Lowest subband of a wire with a stepped section with 150 meV barriers

In this cross-section the outer rectangles reach to infinity. The inner columns are 3, 8 and 6 nm wide, and the inner rows, from the top, 6, 4 and 8 nm high.

  1    2    3    4    5
  6   [7]  [8]   9   10
 11  [12]  13   14   15
 16  [17] [18] [19]  20
 21   22   23   24   25

Brackets mark the well material, with V = 0 and effective mass m = 0.067. Elsewhere V = 150 meV and m = 0.084. Bound the lowest level E of −∇·c∇ + V in the plane, where c = (38.1/m) meV·nm². Where is the coarse lower bound's slack?

Bounds are rounded outwards (lower ones down, upper ones up). Gaps come from the printed bounds.

In meV and nm, c = 568.7 in the well and 453.6 outside. Motion along any one column or row costs at least that line's one-dimensional lowest level ε.

line | well widths | ε ≥
column 1, 6, 11, 16, 21 | no well | 150
column 2, 7, 12, 17, 22 | 18 nm | 11.1
column 3, 8, 13, 18, 23 | 6 nm and 8 nm | 35.4
column 4, 9, 14, 19, 24 | 8 nm | 36.1
column 5, 10, 15, 20, 25 | no well | 150
row 1, 2, 3, 4, 5 | no well | 150
row 6, 7, 8, 9, 10 | 11 nm | 23.5
row 11, 12, 13, 14, 15 | 3 nm | 93.3
row 16, 17, 18, 19, 20 | 17 nm | 12.2
row 21, 22, 23, 24, 25 | no well | 150

With ε as the potential along the other axis, and the smaller c throughout, the adiabatic bound is E ≥ 43.2 by columns and 40.1 by rows. Hard walls around a 17×8 nm rectangle give E ≤ 568.7×353π²/18496 ≤ 107.2, already a bound state.

Hersch's method gives each shared border its own number p, and adds p∫ψ² over that border to the energy on one side and −p∫ψ² on the other, which changes nothing in total. Each rectangle then separates into intervals with these Robin coefficients at their ends (c∂ψ/∂n + pψ = 0), and E is at least the lowest rectangle's level. The table gives each interval's two coefficients and its ground state, with rounded constants and coordinates measured within the rectangle, and adds up the exact levels, each rounded down.

rectangle | x ends: ground state | y ends: ground state | level ≥
1 | (open, −146): exp(0.322x) | (−160, open): exp(−0.353y) | 150 − 47.0 − 56.5 = 46.5
2 | (146, −52): sin(0.163x + 0.47) | (−229, open): exp(−0.505y) | 150 + 12.0 − 115.7 = 46.3
3 | (52, 178): sin(0.202(8−x) + 0.47) | (−235, open): exp(−0.518y) | 150 + 18.4 − 121.8 = 46.6
4 | (−178, 188): sinh(0.392(6−x) + 1.8) | (−123, open): exp(−0.271y) | 150 − 69.8 − 33.4 = 46.8
5 | (−188, open): exp(−0.414x) | (−107, open): exp(−0.236y) | 150 − 78.0 − 25.3 = 46.7
6 | (open, −212): exp(0.467x) | (−64, 160): sinh(0.101(6−y) + 0.30) | 150 − 99.1 − 4.7 = 46.2
7 | (212, −17): cos(0.275x − 0.93) | (−58, 229): sin(0.0750(6−y) + 0.18) | 43.1 + 3.1 = 46.2
8 | (17, 197): sin(0.164(8−x) + 0.44) | (47, 235): sin(0.233(6−y) + 0.51) | 15.2 + 30.8 = 46.0
9 | (−197, 68): cosh(0.437(6−x) + 0.36) | (−90, 123): sinh(0.192(6−y) + 0.88) | 150 − 86.5 − 16.7 = 46.8
10 | (−68, open): exp(−0.150x) | (−205, 107): cosh(0.453(6−y) + 0.58) | 150 − 10.2 − 93.2 = 46.6
11 | (open, −217): exp(0.478x) | (−41, 64): sinh(0.00853(4−y) + 0.060) | 150 − 103.9 − 0.1 = 46.0
12 | (217, 32): cos(0.337x − 0.85) | (−90, 58): cosh(0.180(4−y) + 0.64) | 64.7 − 18.6 = 46.1
13 | (−32, 22): cosh(0.0809(8−x) + 0.69) | (−199, −47): cosh(0.471(4−y) − 0.22) | 150 − 3.0 − 100.9 = 46.1
14 | (−22, 171): sin(0.147(6−x) + 0.37) | (−223, 90): cosh(0.500(4−y) + 0.42) | 150 + 9.7 − 113.2 = 46.5
15 | (−171, open): exp(−0.377x) | (−139, 205): sinh(0.294(4−y) + 0.78) | 150 − 64.5 − 39.4 = 46.1
16 | (open, −233): exp(0.514x) | (149, 41): sin(0.188y + 0.52) | 150 − 119.7 + 15.9 = 46.2
17 | (233, −69): sin(0.189x + 0.43) | (220, 90): sin(0.213y + 0.50) | 20.3 + 25.8 = 46.1
18 | (69, 37): cos(0.142x − 0.71) | (227, 199): sin(0.247y + 0.55) | 11.4 + 34.6 = 46.0
19 | (−37, 241): sin(0.136(6−x) + 0.31) | (224, 223): sin(0.251y + 0.57) | 10.4 + 35.7 = 46.1
20 | (−241, open): exp(−0.531x) | (145, 139): cos(0.233y − 0.94) | 150 − 128.1 + 24.5 = 46.4
21 | (open, −157): exp(0.346x) | (open, −149): exp(0.329y) | 150 − 54.4 − 49.0 = 46.6
22 | (157, −71): sin(0.0870x + 0.25) | (open, −220): exp(0.485y) | 150 + 3.4 − 106.8 = 46.6
23 | (71, 30): cos(0.152x − 0.80) | (open, −227): exp(0.500y) | 150 + 10.4 − 113.7 = 46.7
24 | (−30, 161): sin(0.124(6−x) + 0.34) | (open, −224): exp(0.494y) | 150 + 6.9 − 110.7 = 46.2
25 | (−161, open): exp(−0.355x) | (open, −145): exp(0.320y) | 150 − 57.2 − 46.4 = 46.4

Hence E ≥ 46.0, set by rectangles 8, 11 and 18. Subdividing tightens this. Each row below uses the optimal p on its grid for the lower bound, and Rayleigh–Ritz with piecewise biquadratic functions for the upper one. Those end in exponential tails.

parts per inner side | per open side | numbers p | lower | upper | gap/upper | time
1 | 1 | 40 | 46.17 | 46.57 | 0.86% | 8 ms
2 | 2 | 180 | 46.32 | 46.46 | 0.30% | 20 ms
4 | 4 | 760 | 46.395 | 46.431 | 0.078% | 0.1 s
8 | 8 | 3120 | 46.4158 | 46.4243 | 0.018% | 0.4 s
16 | 17 | 13284 | 46.4213 | 46.4233 | 0.0043% | 2.7 s

Against 46.4233, the adiabatic 43.2 is 6.9% too low, Hersch's 46.0 is 0.91% too low, and the hard-wall value is 2.31 times as high.

With undivided rectangles, the best p makes all 25 levels equal, and their Lagrange multipliers act as probabilities. On the best trial state the 25 inequalities have a total slack of 46.4233 − 46.17 ≈ 0.25. The shares, uncertified, are:

rectangle | multiplier | trial probability | slack
18 | 54.5% | 54.9% | 16.8%
19 | 20.6% | 20.9% | 0.6%
17 | 8.2% | 8.3% | 16.7%
13 | 4.0% | 4.0% | 36.4%
23 | 2.5% | 2.6% | 0.3%
8 | 2.2% | 2.0% | 4.8%
12 | 2.0% | 1.6% | 7.7%
14 | 1.0% | 1.1% | 3.4%
16 | 1.1% | 1.1% | 1.6%
24 | 1.0% | 1.0% | 0.3%
7 | 0.8% | 0.7% | 3.2%
20 | 0.7% | 0.7% | 0.6%
9 | 0.1% | 0.1% | 2.9%
21 | 0.1% | 0.1% | 1.4%
15 | 0.1% | <0.1% | 0.8%
25 | 0.1% | <0.1% | 1.1%
the other nine together | 1.0% | 0.9% | 1.4%